The monomer–dimer gas on a two-dimensional net with coordination 5

The infinite net has sites A, B, C and D in each cell (r₁,r₂). The bonds are A–B, A–C, A–C(0,−1), A–D, A–D(0,−1), B–C(1,0), B–C(1,−1), B–D, B–D(0,−1), C–D and their translates, where a bare letter means cell 0. Dimers cover bonds, no two sharing a site, with activity z = 2. Bound the pressure p = lim (ln Z)/N per site.

Bounds are rounded outwards (lower ones down, upper ones up). Gaps and percentages come from the printed numbers.

By Heilmann–Lieb the matching polynomial's roots are real, with squares x ≤ 4(5 − 1) = 16. So p is the mean of g(x) = ½ ln(1 + 2x), whose derivatives alternate in sign. By Godsil, ⟨xᵏ⟩ counts closed walks of length 2k on the tree of self-avoiding paths.

From A or D, the paths of 1, 2, … steps number 5, 20, 72, 264, 946, and the closed walks of 2, 4, … steps 5, 5² + 5×4 = 45, 5³ + 2×5×20 + 5×4² + 72 = 477, then 5469 and 65705.
From B or C, the paths of 1, 2, … steps number 5, 20, 76, 268, 950, and the closed walks of 2, 4, … steps 5, 5² + 5×4 = 45, 5³ + 2×5×20 + 5×4² + 76 = 481, then 5573 and 67625.
With four rings of 3 bonds per cell, the mean first departs from that on the tree of all non-reversing paths at k = 3: 485 − 6×4/4 = 479.

For k = 0, 1, …, the moments mₖ = ⟨xᵏ⟩ begin 1, 5, 45, 479, 5521, 66665, 829953, 10558721. The means of (16 − x)xᵏ begin 11, 35, 241, 2143, 21671, 236687.

A Gauss, Radau or Lobatto rule replaces the spectrum by a few weighted nodes with the same moments up to order K, fixing none, one or both ends of x's range as nodes. The others are the roots of a polynomial that is orthogonal under the weight which vanishes at those ends. The rule integrates a Hermite interpolant of g, whose remainder has one sign, so rules with a node at 0 give lower bounds and the others upper bounds.
K = 1: Lobatto gives (11/16) g(0) + (5/16) g(16), so p ≥ 0.546.
   Gauss gives g(5), so p ≤ 1.199.
K = 2: Radau gives (4/9) g(0) + (5/9) g(9), so p ≥ 0.817.
   Radau gives (121/141) g(35/11) + (20/141) g(16) ≈ 0.857 + 0.248, so p ≤ 1.105.
K = 3: Lobatto gives (713/1928) g(0) + 0.5577 g(241/35) + (185/2552) g(16) ≈ 0 + 0.7509 + 0.1267, so p ≥ 0.877.
   Gauss, from the roots of 10x² − 127x + 185, gives 0.6445 g(1.679) + 0.3555 g(11.02) ≈ 0.474 + 0.558, so p ≤ 1.032.
K = 4: Radau, from the roots of 185x² − 3025x + 9502, gives 0.28436 g(0) + 0.46595 g(4.2413) + 0.24969 g(12.110) ≈ 0 + 0.524 + 0.403, so p ≥ 0.927.
   Radau, from the roots of 713x² − 7569x + 8462, gives 0.56997642 g(1.2698902) + 0.3913606 g(9.345818) + 0.038663 g(16) ≈ 0.360244 + 0.583165 + 0.067593, so p ≤ 1.012.
K = 5: Lobatto, from the roots of 8462x² − 121011x + 315131, gives 0.2520 g(0) + 0.43527 g(3.4239) + 0.291746 g(10.8766) + 0.02103 g(16) ≈ 0 + 0.44838 + 0.45581 + 0.03677, so p ≥ 0.940.
   Gauss, from the roots of 1351x³ − 27049x² + 132361x − 91729, gives 0.46521 g(0.8270) + 0.34915 g(6.4336) + 0.18564 g(12.76) ≈ 0.2270 + 0.4590 + 0.3043, so p ≤ 0.991.
K = 6: Radau, from the roots of 91729x³ − 2170111x² + 14441119x − 23360599, gives 0.2085 g(0) + 0.3745 g(2.388) + 0.2731 g(8.092) + 0.1439 g(13.18) ≈ 0 + 0.328 + 0.388 + 0.238, so p ≥ 0.954.
   Radau, from the roots of 211733x³ − 3810683x² + 16194971x − 9290291, gives 0.42359 g(0.6776) + 0.339172 g(5.45935) + 0.22577 g(11.86) + 0.011472 g(16) ≈ 0.1814 + 0.4203 + 0.3621 + 0.0201, so p ≤ 0.984.

Gaps are relative to the last row's midpoint, p ≈ 0.969, and some odd K are skipped.
K | p ≥ | p ≤ | gap/p
6 | 0.954 | 0.984 | 3.1%
7 | 0.958 | 0.977 | 2.0%
8 | 0.963 | 0.975 | 1.2%
10 | 0.9666 | 0.9710 | 0.45%
12 | 0.9678 | 0.9696 | 0.19%
These rules and 12 exact moments took 0.8 s. The Mayer series begins 5 − 45 + 1916/3 − 11042 ≈ −10443, with growing terms. Over a range of z, K = 8 gives:
z | p ≥ | p ≤
1/2 | 0.51472 | 0.51514
1 | 0.7239 | 0.7267
2 | 0.963 | 0.975
4 | 1.224 | 1.254
8 | 1.498 | 1.559
20 | 1.871 | 1.988

The covered share of the sites is ρ = ⟨zx/(1 + zx)⟩. Its derivatives in x alternate too, and the rules without the top node are Padé approximants. These are the first few.
ρ ≤ 5z/(1 + 5z) ≤ 0.9091
ρ ≥ 5z/(1 + 9z) ≥ 0.5263
ρ ≤ (50z + 185z²)/(10 + 127z + 185z²) ≤ 0.8367
ρ ≥ (925z + 6800z²)/(185 + 3025z + 9502z²) ≥ 0.6566
ρ ≤ (6755z + 74450z² + 91729z³)/(1351 + 27049z + 132361z² + 91729z³) ≤ 0.7926
K = 12 gives 0.7401 ≤ ρ ≤ 0.7486. The Bethe approximation, which ignores rings, gives p ≈ 0.9726, and that lies 0.31% of p above the upper bound. As z → ∞, the upper rule for ½⟨ln x⟩ puts the entropy of close-packed dimers at most 0.4312 per site, where the Brègman–Kahn–Lovász bound ln(5!)/10 is 0.4788.